Bounding an observable with 2-RDM conditions: 5 electrons in 6 orbitals of SiCl²⁺ at 1.66 Å

SiCl²⁺, with its nuclei 1.66 Å apart along z. We keep 5 electrons in 6 localized ROHF/cc-pVTZ orbitals of the doublet, and freeze the other 24. Filled in the mean field: 1 = σ(Si–Cl), 2 = πy(Si–Cl). Half filled: 3 = sp(Si). Empty: 4 = πx*(Si–Cl), 5 = πy*(Si–Cl), 6 = σ*(Si–Cl).

H = Σ h_pq E_pq + ½ Σ (pq|rs)(E_pq E_rs − δ_qr E_ps), where E_pq = a_p†a_q + b_p†b_q, and a and b annihilate up and down electrons. Our bounds are for this finite model, defined by these rounded integrals, with h_pq = h_qp, (pq|rs) = (qp|rs) = (rs|pq) and all others zero. All energies are in millihartree.
h11 = −3516, h22 = −2793, h33 = −2260, h44 = −2087, h55 = −2080, h66 = −2025, h13 = 164, h16 = 108, h25 = 84, h36 = −209
(11|11) = 670, (11|22) = 500, (11|33) = 342, (11|44) = 355, (11|55) = 355, (11|66) = 446, (22|22) = 509, (22|33) = 273, (22|44) = 300, (22|55) = 318, (22|66) = 374, (33|33) = 478, (33|44) = 363, (33|55) = 363, (33|66) = 337, (44|44) = 357, (44|55) = 320, (44|66) = 322, (55|55) = 357, (55|66) = 322, (66|66) = 363
(12|12) = 71, (13|13) = 35, (14|14) = 17, (15|15) = 17, (16|16) = 63, (23|23) = 6, (24|24) = 6, (25|25) = 49, (26|26) = 21, (34|34) = 55, (35|35) = 55, (36|36) = 43, (45|45) = 18, (46|46) = 25, (56|56) = 25
(11|13) = −84, (11|16) = −41, (11|25) = −21, (11|36) = 65, (22|13) = −60, (22|16) = −53, (22|25) = −66, (22|36) = 58, (33|13) = 33, (33|16) = 20, (33|25) = 38, (33|36) = −47, (44|13) = 10, (44|16) = 19, (44|25) = 17, (44|36) = 4, (55|13) = 10, (55|16) = 19, (55|25) = 25, (55|36) = 4, (66|13) = −26, (66|16) = −13, (66|25) = −6, (66|36) = 23
(12|15) = 9, (12|23) = −7, (12|26) = −7, (12|35) = 20, (12|56) = 30, (13|16) = 31, (13|25) = 24, (13|36) = −25, (14|34) = 22, (14|46) = 12, (15|23) = 6, (15|26) = 15, (15|35) = 22, (15|56) = 12, (16|25) = 41, (16|36) = −14, (23|26) = 7, (23|35) = 10, (23|56) = 1, (24|45) = 4, (25|36) = −16, (26|35) = 9, (26|56) = 6, (34|46) = 16, (35|56) = 16

We want two-sided bounds on A = s2, the probability that πy(Si–Cl) is singly occupied, in the lowest doublet. Which conditions matter for it? The variational 2-RDM (two-electron reduced density matrix) lower bound, or bootstrap, is a semidefinite program. Its unknowns are the one- and two-body moments (expectation values), and it minimizes ⟨H⟩ under conditions that the true state meets. The moments that it finds, the minimizer, need not be those of any state. They can be taken real, and averaged over spin rotations and the changes of orbitals' signs that leave H unchanged. For an open shell, averaging over rotations makes the program smaller but the bound weaker. We start with the sum rules ⟨N⟩ = 5, ⟨E_pq N⟩ = 5⟨E_pq⟩ and ⟨S²⟩ = ¾, and with ⟨O†O⟩ ≥ 0 for every O that removes two electrons (the P condition), adds two (Q) or moves one (G). To bound A, we minimize ⟨A⟩ or ⟨−A⟩ instead, with the ceiling ⟨H⟩ ≤ −10665.33, which is just above the energy of CISD (up to two electrons moved from 221000). We build several such CI states with the help of the exact eigenvector, and pick one with a small error. At each step we try further conditions, going on to larger ones, up to a limit, if none gains much. We shortlist them by their results, and from that list keep the cheapest that narrows the range at least three quarters as much as the best. Tables also give the gain in the energy bound.

For orbital 1, say, α1 = a1†a1, β1 = b1†b1, α1′ = 1 − α1, n1 = E11, m1 = 2 − n1, q1 = n1 − 1, S1 is its spin, and s1 and d1 project on single and double occupation. A configuration lists the number of electrons in each orbital. We compare with a trial state, here the lowest doublet eigenvector, at −10665.603. Its main configurations, with their weights rounded down, are 221000 98.5%, 211010 0.31%, 201020 0.31%, 111011 0.22%, 210011 0.11%, 112010 0.08%. Numbers are computed in floating point unless they are called proved. Proved bounds are rounded outwards. Unproved energies and gains can be off by 1 in their last digit, as we round them so that they add up. Working uses the printed numbers, an expectation value given without working uses the unrounded moments, and a 0 may be a small number rounded.

The trial state has ⟨A⟩ = 0.0075. Adding λA to H, made Hermitian, would change its energy by λ⟨A⟩ − ½χλ² to second order, with χ = 0.0304 per hartree. So actual states with a small extra energy g can shift ⟨A⟩ by about √(2χg). P, Q and G bound the energy by −10668.978, which is g = 3.648 below the ceiling, and that suggests a range of ±0.0149. Diagonalizing H + λA for all λ shows that actual doublet states within that g shift it by −0.0073 and +0.0278 at most.

Step 1. The range is 0.0000 to 0.0572, a width of 0.0572. We always look at the end that is further from the trial state's value. Here that is the upper end, the minimizer of ⟨−A⟩. We show a few of the moments, rounded, in units of 10⁻⁴. We mostly pick ones that differ a lot from the trial state's, or that A or a test below depends on.
moment | meaning | trial state | minimizer
m2 | holes in πy(Si–Cl) | 148 | 670
q3 | excess electrons in sp(Si) | −10 | 284
s2 | πy(Si–Cl) singly occupied | 75 | 572
m1q3 | holes in σ(Si–Cl) times excess electrons in sp(Si) | 5 | −38
m2n5 | holes in πy(Si–Cl) times electrons in πy*(Si–Cl) | 207 | 477
E52 | an electron from πy(Si–Cl) to πy*(Si–Cl) | 490 | 831
E63 | an electron from sp(Si) to σ*(Si–Cl) | 127 | 298
Against the trial state, the minimizer changes the terms of H that move no electrons by +19.90. Among the others, it saves most on moving an electron from sp(Si) to σ*(Si–Cl) (−3.34), then two electrons from σ(Si–Cl) and πy(Si–Cl) to πy*(Si–Cl) and σ*(Si–Cl) (−2.87), then a pair from σ(Si–Cl) to σ*(Si–Cl) (−2.55).

In the first two steps we search separately for broken equations ⟨[H, E_pq]⟩ = 0, and may reserve a numbered test for one of them, even if other kinds of test promise more. To find the other numbered tests, we scan thousands of simple inequalities at the minimizer, and pick a few that it breaks, favouring short ones with a large estimated gain. For contrast, we sometimes add one that it meets.

(1) An eigenstate's energy doesn't change to first order when πy*(Si–Cl) is rotated into πy(Si–Cl), so ⟨[H, E25]⟩ = 0. We write out the commutator's largest terms, with the moments as plain numbers, and add the others last.
⟨[H, E25]⟩ = ⟨−474 E52 − 91 E52² − 72 E61E52 − 49 E32E53 − 66 m2 + 54 E52E63 − 70 E31E52 + …⟩ = −474(0.0831) − 91(−0.127) − 72(−0.112) − 49(−0.1457) − 66(0.067) + 54(0.0543) − 70(−0.0344) + (−0.52) ≈ −12.23, which is impossible.

(2) An orbital that is empty or doubly occupied acts as a spin ½ (Anderson's pseudospin), which adding a pair flips. W = ¼[(n1 − 1)(n3 − 1) + (E13² + E31²)] is a product of the pseudospins of σ(Si–Cl) and sp(Si). It is ¼ or −¾ if neither is singly occupied, and otherwise 0. So W ≤ ¼(1 − s3).
⟨¼(1 − s3) − W⟩ = ⟨¼ − ¼ q3 − ¼ s3 + ¼ m1q3 − ½ E31²⟩ = 2500 − ¼(284) − ¼(9696) + ¼(−38) − ½(17) = −13, which is impossible. The trial state gives 12.4.

(3) X = α2′ + β2′ − α4 − β5 takes integer values, so X(X − 1) ≥ 0.
⟨½X(X − 1)⟩ = ⟨α4 + β5 + α2′β2′ − α2′α4 − β2′α4 − α2′β5 − β2′β5 + α4β5⟩ = 42 + 144 + 49 − 42 − 42 − 109 − 129 + 20 = −67, which is impossible. The trial state gives 14.5.

Erdahl's T1 condition is ⟨O†O + OO†⟩ ≥ 0 for any sum O of products of three annihilators. The three-body terms cancel. T2 is like T1, but for products of a creator followed by two annihilators. T2′ extends T2 by letting each of its two squares add its own single annihilators, on any of the same orbitals, to O. Braces limit O to some orbitals. Three sets in braces give the orbitals for each of O's three factors. Doublet or quartet limits O to that spin. We can ask that a few orbitals have a positive reduced density matrix, with only the electron numbers and spins that the other orbitals can complete. Its higher moments are new unknowns, shared with any other condition on those orbitals. The Brillouin conditions are ⟨[H, E_pq]⟩ = 0, which holds in any eigenstate.
A condition's cost is its number of Lagrange multipliers: one for an equation or inequality, and r(r + 1)/2 for each spin block with r rows, which makes 2034 for P, Q and G.
To search for good orbitals for a type of condition, we estimate the gains of many choices for the end that we look at, solve with up to three of the most promising, and list the best for that end. Other candidates may just take the orbitals of a numbered test. In all we solve with 14 conditions, and list 9.
condition | cost | energy gain | least ⟨A⟩ | greatest ⟨A⟩ | width
(1) alone | 1 | 0.000 | 0.0001 | 0.0562 | 0.0561
(2) alone | 1 | 0.015 | 0.0000 | 0.0566 | 0.0566
Brillouin conditions | 15 | 0.000 | 0.0002 | 0.0562 | 0.0560
(2) for every choice of orbitals | 30 | 0.071 | 0.0000 | 0.0566 | 0.0566
T2 on {1,3} | 39 | 0.033 | 0.0000 | 0.0568 | 0.0568
(3) for every choice of orbitals | 60 | 0.191 | 0.0000 | 0.0495 | 0.0495
density matrix of {2,4,5} | 104 | 0.131 | 0.0000 | 0.0497 | 0.0497
T2′ on {1,6}†{3,6}{1,3,6} | 274 | 0.265 | 0.0000 | 0.0527 | 0.0527
doublet T1 on {2,5}{3,5,6}{1,2,3,5} | 378 | 0.665 | 0.0000 | 0.0407 | 0.0407
The Brillouin conditions close 0% of the energy gap, and 2% of the range. We keep doublet T1 on {2,5}{3,5,6}{1,2,3,5}.

Step 2. We look at the upper end, the minimizer of ⟨−A⟩.
moment | meaning | trial state | minimizer
d4 | πx*(Si–Cl) doubly occupied | 6 | 42
m2 | holes in πy(Si–Cl) | 148 | 503
s2 | πy(Si–Cl) singly occupied | 75 | 407
m1n6 | holes in σ(Si–Cl) times electrons in σ*(Si–Cl) | 67 | 139
E63 | an electron from sp(Si) to σ*(Si–Cl) | 127 | 249

(4) The spin of sp(Si) can couple to πx*(Si–Cl) only while that holds one electron, and S3·S4 is −¾ in a singlet and ¼ in a triplet. So S3·S4 ≤ ¼ s4.
⟨¼ s4 − S3·S4⟩ = ¼(2) − 12 = −11.5, which is impossible. The trial state gives 0.

(5) X = α3 + α6 − α1′ takes integer values, so X(X − 1) ≥ 0.
⟨½X(X − 1)⟩ = ⟨α1′ − α1′α3 − α1′α6 + α3α6⟩ = 49 − 21 − 40 + 4 = −8, which is impossible. The trial state gives 8.5.

We solve with 22 conditions, and list 10. From a long list like this one we also drop some at random, but never the best of all for that end.
condition | cost | energy gain | least ⟨A⟩ | greatest ⟨A⟩ | width
(5) alone | 1 | 0.053 | 0.0000 | 0.0396 | 0.0396
(4) alone | 1 | 0.006 | 0.0000 | 0.0397 | 0.0397
Brillouin conditions | 15 | 0.000 | 0.0003 | 0.0394 | 0.0391
density matrix of {3,4} | 15 | 0.006 | 0.0000 | 0.0397 | 0.0397
(5) for every choice of orbitals | 20 | 0.063 | 0.0000 | 0.0396 | 0.0396
quartet T1 on {1,2,3,5,6} | 55 | 0.298 | 0.0000 | 0.0363 | 0.0363
T1 on {1,2}{3,5}{5,6} | 126 | 0.203 | 0.0000 | 0.0384 | 0.0384
density matrix of {1,3,4,6} | 846 | 1.168 | 0.0001 | 0.0280 | 0.0279
T1 on {1,2,3,5,6} | 875 | 0.601 | 0.0000 | 0.0348 | 0.0348
T2′ on {1,4,6}†{1,3,4}{1,4,6} | 1446 | 0.427 | 0.0000 | 0.0362 | 0.0362
We keep the density matrix of {1,3,4,6}.

Step 3. We look at the upper end, the minimizer of ⟨−A⟩. The unit is now 10⁻⁵.
moment | meaning | trial state | minimizer
d4 | πx*(Si–Cl) doubly occupied | 59 | 157
m2 | holes in πy(Si–Cl) | 1485 | 3741
s2 | πy(Si–Cl) singly occupied | 754 | 2801
S2·S4 | spin correlation of πy(Si–Cl) and πx*(Si–Cl) | 0 | 79
E61E52 | electrons from σ(Si–Cl) to σ*(Si–Cl) and from πy(Si–Cl) to πy*(Si–Cl) | −8530 | −10260

(6) W = S1·S4 − 3 S2·S4 vanishes unless πx*(Si–Cl) has an unpaired electron. If only orbital 1 has one too, W ≥ −¾, and if only 2 has, W ≥ −¾. If both have, W is −½ in the quartet and ½ ± ½√13 in the doublets. So, rounding down, W ≥ −(11/8) s4.
⟨(11/8) s4 + S1·S4 − 3 S2·S4⟩ = (11/8)(14) + 0 − 3(79) ≈ −218, which is impossible. The trial state gives 0.

(7) While πx*(Si–Cl) holds one electron, the other orbitals have spin 0 or 1, to make ½ in all. Then S4·S = ½(S² + S4² − (S − S4)²) is ¾ or −¼. So S4·S ≤ ¾ s4.
⟨S4·S⟩ = ⟨¾ s4 + S1·S4 + S2·S4 + S3·S4 + S4·S5 + S4·S6⟩ = ¾(14) + 0 + 79 + 1 + 54 + 0 = 144.5
⟨¾ s4 − S4·S⟩ = ¾(14) − 144.5 = −134, which is impossible. The trial state gives 0.

(8) Let T = S1 + S6, the spin of σ(Si–Cl) and σ*(Si–Cl), and R = S − T. They must couple to spin ½, so T·S = ½(S² + T² − R²) is 0 if T² = 0, and otherwise has these ranges: T² = ¾, −¼ to ¾; T² = 2, −½ to 1. So T² + 3 T·S ≥ 0.
⟨T²⟩ = ⟨¾ s1 + ¾ s6 + 2 S1·S6⟩ = ¾(531) + ¾(665) + 2(−148) = 601
⟨T·R⟩ = ⟨S1·S2 + S1·S3 + S1·S4 + S1·S5 + S2·S6 + S3·S6 + S4·S6 + S5·S6⟩ = −273 + (−105) + 0 + 96 + (−59) + (−247) + 0 + (−128) = −716
With T·S = T² + T·R, ⟨T² + 3 T·S⟩ = ⟨4 T² + 3 T·R⟩ = 4(601) + 3(−716) = 256, so it holds. The trial state gives 1461.

Three-positivity is ⟨O†O⟩ ≥ 0 for every O with terms of degree one and three, with the three-body moments as new unknowns.
We solve with 31 conditions, and list 10.
condition | cost | energy gain | least ⟨A⟩ | greatest ⟨A⟩ | width
(7) alone | 1 | 0.166 | 0.0001 | 0.0273 | 0.0272
(7) for every choice of orbitals | 6 | 0.166 | 0.0001 | 0.0273 | 0.0272
Brillouin conditions | 15 | 0.000 | 0.0006 | 0.0269 | 0.0263
density matrix of {1,2,4} | 104 | 0.047 | 0.0001 | 0.0276 | 0.0275
T1 on {1,3,6}{1,2,3,5}{1,2,5,6} | 796 | 0.235 | 0.0005 | 0.0258 | 0.0253
T1 on {1,2,3,5,6} | 875 | 0.275 | 0.0006 | 0.0256 | 0.0250
three-positivity on {2,4,5} | 1094 | 0.114 | 0.0001 | 0.0274 | 0.0273
all of T1 | 2695 | 0.469 | 0.0011 | 0.0249 | 0.0238
T2′ on {2,3,4,5} | 2928 | 0.109 | 0.0003 | 0.0275 | 0.0272
T2 on {1,2,3,5,6} | 9150 | 0.890 | 0.0026 | 0.0217 | 0.0191
We keep T2 on {1,2,3,5,6}.

Step 4. We look at the upper end, the minimizer of ⟨−A⟩.
moment | meaning | trial state | minimizer
d4 | πx*(Si–Cl) doubly occupied | 59 | 141
m2 | holes in πy(Si–Cl) | 1485 | 3030
s2 | πy(Si–Cl) singly occupied | 754 | 2170
S4·S5 | spin correlation of πx*(Si–Cl) and πy*(Si–Cl) | 0 | 46
E61E52 | electrons from σ(Si–Cl) to σ*(Si–Cl) and from πy(Si–Cl) to πy*(Si–Cl) | −8530 | −9856

(9) The spin of πy*(Si–Cl) can couple to πx*(Si–Cl) only while that holds one electron. So S4·S5 ≤ ¼ s4.
⟨¼ s4 − S4·S5⟩ = ¼(32) − 46 = −38, which is impossible. The trial state gives 0.

(10) This tests the spins and occupations of πy(Si–Cl) and πx*(Si–Cl) with the T2 operators u = b4†b2a4, v = b4†a4b5 and w = α4a2, writing (u,v) for ⟨u†v + vu†⟩.
(u,u) = ⟨β2α4β4′ + β2′α4′β4⟩ = ⟨α4 − β2′α4 + β2′β4 − α4β4⟩ = 157 − 113 + 68 − 141 = −29, which is already impossible
(v,v) = ⟨α4β4′β5 + α4′β4β5′⟩ = ⟨β4 − α4β4 + α4β5 − β4β5⟩ = 157 − 141 + 30 − 61 = −15, which is already impossible
(w,w) = ⟨α2α4 + α2′α4⟩ = ⟨α4⟩ = 157
(u,v) = ⟨−b5†b2α4 + b5†b2β4⟩ = −(−9) + (−17) = −8
(u,w) = ⟨−a2†b4†b2a4⟩ = 45
(v,w) = ⟨a4†b5†b4a2⟩ = 9
For O = 4u + 2v − w, (O,O) = 16(−29) + 4(−15) + 157 + 16(−8) − 8(45) − 4(9) = −891, which is impossible. The trial state gives 59.

We solve with 17 conditions, and list 10.
condition | cost | energy gain | least ⟨A⟩ | greatest ⟨A⟩ | width
T2 on {4}†{4}{2,5} | 13 | 0.023 | 0.0027 | 0.0214 | 0.0187
density matrix of {4,5} | 15 | 0.007 | 0.0026 | 0.0216 | 0.0190
Brillouin conditions | 15 | 0.000 | 0.0031 | 0.0209 | 0.0178
(9) for every choice of orbitals | 30 | 0.027 | 0.0027 | 0.0213 | 0.0186
T2′ on {4}†{4}{2,5} | 58 | 0.023 | 0.0027 | 0.0214 | 0.0187
density matrix of {2,4,5} | 104 | 0.027 | 0.0027 | 0.0213 | 0.0186
density matrices of {1,2,4}, {2,3,4} and {2,4,5} | 312 | 0.027 | 0.0027 | 0.0213 | 0.0186
density matrix of {1,2,4,5} | 846 | 0.034 | 0.0028 | 0.0211 | 0.0183
density matrices of {1,2,4,5} and {2,4,5,6} | 1692 | 0.034 | 0.0028 | 0.0211 | 0.0183
all of T1 | 2695 | 0.016 | 0.0026 | 0.0215 | 0.0189
We keep the Brillouin conditions.

In one more step we solve with 18 conditions, but the one that we would keep narrows the range by only 4%. We stop without it.

For comparison, we add whole conditions to P, Q and G in place of ours.
condition | cost | energy gap | width | width with the Brillouin conditions too
all of T1 | 2695 | 1.641 | 0.0320 | 0.0306
all of T2′ | 30201 | 0.073 | 0.0096 | 0.0086

For the member of the multiplet with Sz = S, which S₊ annihilates, instead of the average over rotations, P, Q and G alone would cost 5772 and leave an energy gap of 1.260.

For the conditions that we kept, the Lagrange multipliers write A and −A as constants plus terms with nonnegative expectation values (sum-of-squares certificates, too long to print). Rounding them and the trial state, checking in exact arithmetic and rounding the result outwards proves 0.0030 ≤ ⟨A⟩ ≤ 0.0210.